Choosing moments to bound the energy of a six-site cluster with nine bonds in the Hubbard model

The six sites have one orbital each, and the nine bonds are 1–2–3–4–5–6, 1–4, 1–5, 2–5 and 3–5. The Hamiltonian is H = −t Σ hᵢⱼ + U Σ nᵢ↑nᵢ↓, where hᵢⱼ = Σσ (c†ᵢσ cⱼσ + h.c.) hops along a bond. Here t = 1 and U = 3, so energies are in units of t.

E₀ is the lowest energy of this finite lattice model with six electrons. Which of 11 families of constraints raise a lower bound on it most cheaply?

Bounds are rounded outwards (lower ones down, upper ones up). Unless stated otherwise, gaps and percentages come from the printed numbers.

The one-electron levels are −3.323, −0.358, 0 (twice), 1.681 and 2, so six free electrons leave an open shell, with two in the two orbitals at 0, at a total of −7.36. With the interaction, the best determinant found, which breaks spin symmetry with |n↑ − n↓| up to 0.74, gives E₀ ≤ −3.8074, and a Lanczos vector of spin 0 over 400 determinants gives E₀ ≤ −4.3352. Their difference, 0.5278, serves as the correlation energy.

A ground state makes the matrix ⟨A†B⟩ positive semidefinite for A, B in any list of operators, and has ⟨A†(Σnᵢ − 6)⟩ = 0, so the least ⟨H⟩ under these conditions is a lower bound. The first list has 1, cᵢσ, nᵢ, nᵢ↑nᵢ↓, cᵢ↑cᵢ↓, the spins Sᵢ and their adjoints. Averaging over spin rotations and the eight permutations of the sites that preserve H leaves 39 unknown moments, and the bound is −7.0930. No state has the optimal moments found. They make site 5 empty, single and double with probabilities p₀ = 0.000, p₁ = 1.000 and p₂ = 0.000, for which Cauchy–Schwarz limits √(⟨h₁₅⟩² + ⟨h₂₅⟩² + ⟨h₃₅⟩² + ⟨h₄₅⟩² + ⟨h₅₆⟩²) to √(8p₁)(√p₀ + √p₂) = 0.00, yet they have √(0.577² + 0.577² + 0.577² + 0.577² + 1.479²) = 1.88.

At site 1 the equations of motion are
  [c₁↑, H] = −c₂↑ − c₄↑ − c₅↑ + 3n₁↓c₁↑,
  [n₁↓c₁↑, H] = 3n₁↓c₁↑ − (n₁↓c₂↑ − S⁻₁c₂↓ + c†₂↓c₁↑c₁↓) − (n₁↓c₄↑ − S⁻₁c₄↓ + c†₄↓c₁↑c₁↓) − (n₁↓c₅↑ − S⁻₁c₅↓ + c†₅↓c₁↑c₁↓).
They suggest some of these 11 candidates, each taken together with adjoints, spin-rotated images and i ↔ j:
- Hubbard operators: nᵢ↓cᵢ↑ on the 6 sites
- hops: Σσ c†ᵢσ cⱼσ on the 9 bonds
- spin-flip hops: c†ᵢ↑cⱼ↓ on the 9 bonds
- spin-dressed electrons: Sᶻᵢcⱼ↑ + S⁻ᵢcⱼ↓ on the 9 bonds
- charge-dressed electrons: nᵢcⱼ↑ on the 9 bonds
- spin-3/2 operators: S⁺ᵢcⱼ↓ on the 9 bonds
- assisted hops: Σσ (nᵢ,−σ − ½)c†ᵢσ cⱼσ on the 9 bonds
- distant spin dressings: Sᶻᵢcₖ↑ + S⁻ᵢcₖ↓ on the 6 pairs i, k two bonds apart
- distant pair dressings: c†ₖ↓cᵢ↑cᵢ↓ on the 6 pairs i, k two bonds apart
- two-site density matrices: ρ ⪰ 0 on the 9 bonds
- three-site density matrices: ρ ⪰ 0 on the 14 connected triples

Each round tries every candidate left. The table gives the share of the remaining gap that it closes, and in brackets the moments that it adds. Of those that close at least 2% and a third of the round's largest share, the best per added moment is kept. A row ends when its family is kept. We stop after six rounds. Figures for sets whose bounds aren't printed use unrounded values.

candidate | round 1 | round 2 | round 3 | round 4 | round 5 | round 6
Hubbard operators | 71% (13)
hops | 34% (34) | 1% (29) | 3% (28) | <0.1% (20) | 1% (11) | 1% (10)
spin-flip hops | 0.2% (27) | 0% (22) | 0% (17) | 0% (15) | 0% (10) | 0% (10)
spin-dressed electrons | 0% (43) | 72% (44) | 86% (60)
charge-dressed electrons | 50% (42) | 16% (43) | 8% (67) | 11% (63)
spin-3/2 operators | 0% (40) | 0% (34) | 0% (26) | 1% (0) | 0.1% (0) | 0% (0)
assisted hops | 39% (88) | 2% (78) | 4% (78) | 0% (75) | <0.1% (55) | 0% (55)
distant spin dressings | 0% (26) | 57% (27)
distant pair dressings | 3% (23) | 9% (29) | 15% (32) | 8% (46) | 29% (65)
two-site density matrices | 32% (8) | 4% (0) | 3% (0) | 0.3% (0) | 1% (0) | 1% (0)
three-site density matrices | 63% (207) | 62% (194) | 47% (186) | 24% (152) | 32% (124) | 37% (109)

round | added | moments | largest block | seconds for the kept set | E₀ ≥ | gap/correlation energy
1 | Hubbard operators | 52 | 6 | 0.03 | −5.1249 | 150%
2 | distant spin dressings | 79 | 9 | 0.05 | −4.6785 | 65%
3 | spin-dressed electrons | 139 | 15 | 0.1 | −4.3820 | 8.9%
4 | charge-dressed electrons | 202 | 20 | 0.1 | −4.3770 | 7.9%
5 | distant pair dressings | 267 | 23 | 0.1 | −4.3647 | 5.6%
6 | three-site density matrices | 376 | 23 | 0.2 | −4.3539 | 3.5%

The spin-dressed electrons work together with the Hubbard operators: they raise the bound by under 0.001 in round 1, but by 0.565 in round 2. Once the Hubbard operators are in, the gain from charge-dressed electrons falls from 1.379 to 0.123. Leaving one family out of the final set multiplies its gap by 20 (Hubbard operators), 1.89 (distant spin dressings), 6.4 (spin-dressed electrons), 1.41 (charge-dressed electrons), 1.52 (distant pair dressings) and 1.58 (three-site density matrices).

Here are some uncertified moments of the optima found, beside the symmetry-averaged trial state's. Spin correlations are left out where the energy needn't fix them yet.

moment | round 1 | round 2 | round 6 | trial state
⟨n₁⟩ | 1.010 | 0.998 | 0.960 | 0.957
⟨n₅⟩ | 0.913 | 0.947 | 1.006 | 1.010
⟨n₆⟩ | 1.045 | 1.062 | 1.155 | 1.163
⟨n₁↑n₁↓⟩ | 0.085 | 0.087 | 0.082 | 0.081
⟨n₅↑n₅↓⟩ | 0.102 | 0.101 | 0.155 | 0.158
⟨n₆↑n₆↓⟩ | 0.093 | 0.113 | 0.211 | 0.218
⟨h₁₂⟩ | 0.750 | 0.713 | 0.788 | 0.796
⟨h₁₅⟩ | 0.640 | 0.585 | 0.445 | 0.431
⟨h₅₆⟩ | 1.170 | 1.179 | 1.501 | 1.527
⟨S₁·S₂⟩ | – | – | −0.349 | −0.357
⟨S₁·S₅⟩ | – | – | −0.017 | −0.014
⟨S₅·S₆⟩ | – | – | −0.455 | −0.464

With the multipliers checked in interval arithmetic, the families kept give −4.3539 ≤ E₀ ≤ −4.3352. For other values of U, here is the bracket with the first list and Hubbard operators, and the share of it that one more family closes.

U | −8 | −2 | 1 | 2 | 4 | 8 | 16
E₀ ≤ | −26.616 | −11.465 | −6.130 | −5.128 | −3.713 | −2.263 | −1.216
E₀ ≥ | −27.350 | −11.868 | −6.410 | −5.710 | −4.636 | −3.307 | −2.021
hops | 0% | 0% | 1% | 2% | 1% | <0.1% | 0%
spin-flip hops | 0% | 0% | 0% | 0% | 0% | 0% | 0%
spin-dressed electrons | 14% | 13% | 77% | 74% | 72% | 76% | 82%
charge-dressed electrons | 51% | 31% | 15% | 15% | 16% | 18% | 18%
spin-3/2 operators | 0% | 0% | 0% | 0% | 0% | 0% | 0%
assisted hops | 10% | 2% | 2% | 3% | 2% | 9% | 19%
distant spin dressings | 11% | 42% | 78% | 66% | 49% | 28% | 14%
distant pair dressings | 12% | 24% | 21% | 13% | 6% | 2% | 0.3%
two-site density matrices | 7% | 6% | 6% | 6% | 2% | 4% | 10%
three-site density matrices | 78% | 76% | 67% | 64% | 62% | 66% | 69%